18 strictly correlated electrons in a harmonic dot

In the continuous plane, 18 electrons have the angle-averaged density ρ of oscillator orbitals of unit length. By radial nodes and angular momentum, the occupations are 2 in (0, 0), 4 in (0, 1), 4 in (0, 2), 2 in (1, 0), 4 in (0, 3) and 2 in (1, 1). Pairs at distance d repel with w = 1/√(d² + 0.25). V is the least mean repulsion of any plan, a joint distribution of the 18 positions with density ρ.

Bounds on V are rounded outwards (lower ones down, upper ones up), and percentages come from the printed numbers.

A first bound uses only ∫r²ρ = 2·1 + 4·2 + 4·3 + 2·3 + 4·4 + 2·4 = 52. As Σ_{i<j} d² = 18Σ|r_i|² − |Σr_i|², the mean d² of the 153 pairs is at most (2/17)·52 ≈ 6.12, and since w is falling and convex in d², V is at least 153 times w at that d²: V ≥ 60.6.

Upper bounds. The mean number N(r) within r is 1, 2, … at r = 0.502, 0.716, 0.885, 1.03, 1.16, 1.28, 1.39, 1.49, 1.59, 1.68, 1.78, 1.87, 1.98, 2.09, 2.21, 2.37, 2.60. Cut ρ into 1800 thin annuli of equal weight, deal them into 100 equally likely configurations, optimize each one's angles and rotate it at random. Placing electrons at N(r) = t, 1 + t, 2 + t, … for 0 < t < 1 gives V ≤ 77.879, the zigzag t, 2 − t, 2 + t, 4 − t, 4 + t, … gives 77.816, and annealing the deal gives 77.791 (9 s).

Lower bounds. Suppose w ≥ g = u(r) + u(r′) + Σ_{l≤L} K_l(r, r′) cos lθ at all radii and mutual angles θ, where each kernel K_l is positive semidefinite. Summed over all pairs and self-pairs, its term is a sum of squared multipole moments, which average at least those of ρ (zero for l > 0). So V ≥ 17∫ρu + ½∬ρρK₀ − ½Σ∫ρK_l(r, r). A semidefinite program finds g in 20 radial splines, and interval arithmetic checks it everywhere, lowering it slightly where needed. Gaps to the best plan are relative to its repulsion:
L | unknowns | V ≥ | gap | time | g at r = r′ = 1.6
0 | 210 | 52.719 | 32% | 5 s | 0.309
1 | 420 | 67.645 | 13% | 8 s | 0.431 + 0.181 cos θ
2 | 630 | 73.351 | 5.7% | 9 s | 0.498 + 0.277 cos θ + 0.088 cos 2θ
3 | 840 | 75.822 | 2.5% | 13 s | 0.541 + 0.345 cos θ + 0.143 cos 2θ + 0.051 cos 3θ
4 | 1050 | 76.943 | 1.1% | 13 s | 0.567 + 0.383 cos θ + 0.174 cos 2θ + 0.077 cos 3θ + 0.027 cos 4θ
6 | 1470 | 77.654 | 0.18% | 16 s | 0.596 + 0.429 cos θ + 0.212 cos 2θ + 0.109 cos 3θ + 0.053 cos 4θ + 0.024 cos 5θ + 0.008 cos 6θ
8 | 1890 | 77.752 | 0.050% | 24 s | 0.607 + 0.447 cos θ + 0.228 cos 2θ + 0.123 cos 3θ + 0.065 cos 4θ + 0.033 cos 5θ + 0.015 cos 6θ + 0.006 cos 7θ + 0.002 cos 8θ
12 | 2730 | 77.754 | 0.048% | 52 s | 0.608 + 0.447 cos θ + 0.228 cos 2θ + 0.123 cos 3θ + 0.065 cos 4θ + 0.033 cos 5θ + 0.016 cos 6θ + 0.006 cos 7θ + 0.002 cos 8θ
Terms of g under 0.0005 in size are left out.

So 77.754 ≤ V ≤ 77.791. What follows is uncertified.

The bound's derivative approximates the Kantorovich potential v = δV/δρ; a trap −v would balance the repulsion. The last three columns are averages over the best plan, for an electron at r and for the count within r:
r | N(r) | ρ | v − v(3) | outward force | distance to nearest neighbour | count's variance
0.22 | 0.19 | 1.3 | 5.80 | 0.45 | 0.89 | 0.2
0.39 | 0.61 | 1.3 | 5.71 | 0.75 | 0.93 | 0.2
0.8 | 2.47 | 1.2 | 5.27 | 1.5 | 0.95 | 0.7
1.1 | 4.52 | 1.1 | 4.76 | 1.9 | 0.95 | 0.6
1.3 | 6.19 | 1.1 | 4.34 | 2.3 | 0.98 | 0.3
1.5 | 8.11 | 1.1 | 3.85 | 2.6 | 1.0 | 0.8
1.7 | 10.19 | 0.99 | 3.30 | 2.9 | 0.99 | 0.2
1.9 | 12.26 | 0.83 | 2.72 | 2.9 | 1.0 | 0.7
2 | 13.23 | 0.74 | 2.43 | 2.9 | 1.1 | 0.7
2.3 | 15.59 | 0.44 | 1.58 | 2.7 | 1.1 | 1.4
2.7 | 17.30 | 0.15 | 0.608 | 2.2 | 1.3 | 0.3
3 | 17.78 | 0.049 | 0 | 1.9 | 1.6 | 0.2

How closely the rounded series for g follow w at r = r′ = 1.6 (rounded and not yet lowered, they can slightly exceed it):
θ | w | L = 1 | L = 2 | L = 4 | L = 12
15° | 1.535 | 0.606 | 0.842 | 1.156 | 1.363
30° | 1.034 | 0.588 | 0.782 | 0.972 | 1.026
45° | 0.756 | 0.559 | 0.694 | 0.756 | 0.755
60° | 0.597 | 0.522 | 0.593 | 0.581 | 0.597
75° | 0.497 | 0.478 | 0.493 | 0.474 | 0.497
90° | 0.432 | 0.431 | 0.410 | 0.420 | 0.431
105° | 0.386 | 0.384 | 0.350 | 0.385 | 0.387
120° | 0.355 | 0.341 | 0.316 | 0.352 | 0.357
150° | 0.319 | 0.274 | 0.302 | 0.309 | 0.319
180° | 0.309 | 0.250 | 0.309 | 0.308 | 0.310

Each program's dual is a relaxed pair distribution. In any plan 18 + 2⟨Σ_{i<j} cos lθ⟩ is a mean square, but these distributions need to keep it nonnegative only for l ≤ L:
l | L = 1 | L = 2 | L = 4 | L = 12 | plan
1 | 0.2 | 0.1 | 0.2 | 0.1 | 0.03
2 | −281 | 1.0 | 1.0 | 1.4 | 1.9
3 | 68 | −271 | 0.5 | 2.1 | 0.4
4 | 302 | 80 | 7 | 1.2 | 1.9
5 | −62 | 47 | −220 | 6 | 2.0
6 | −242 | 271 | 102 | 18 | 17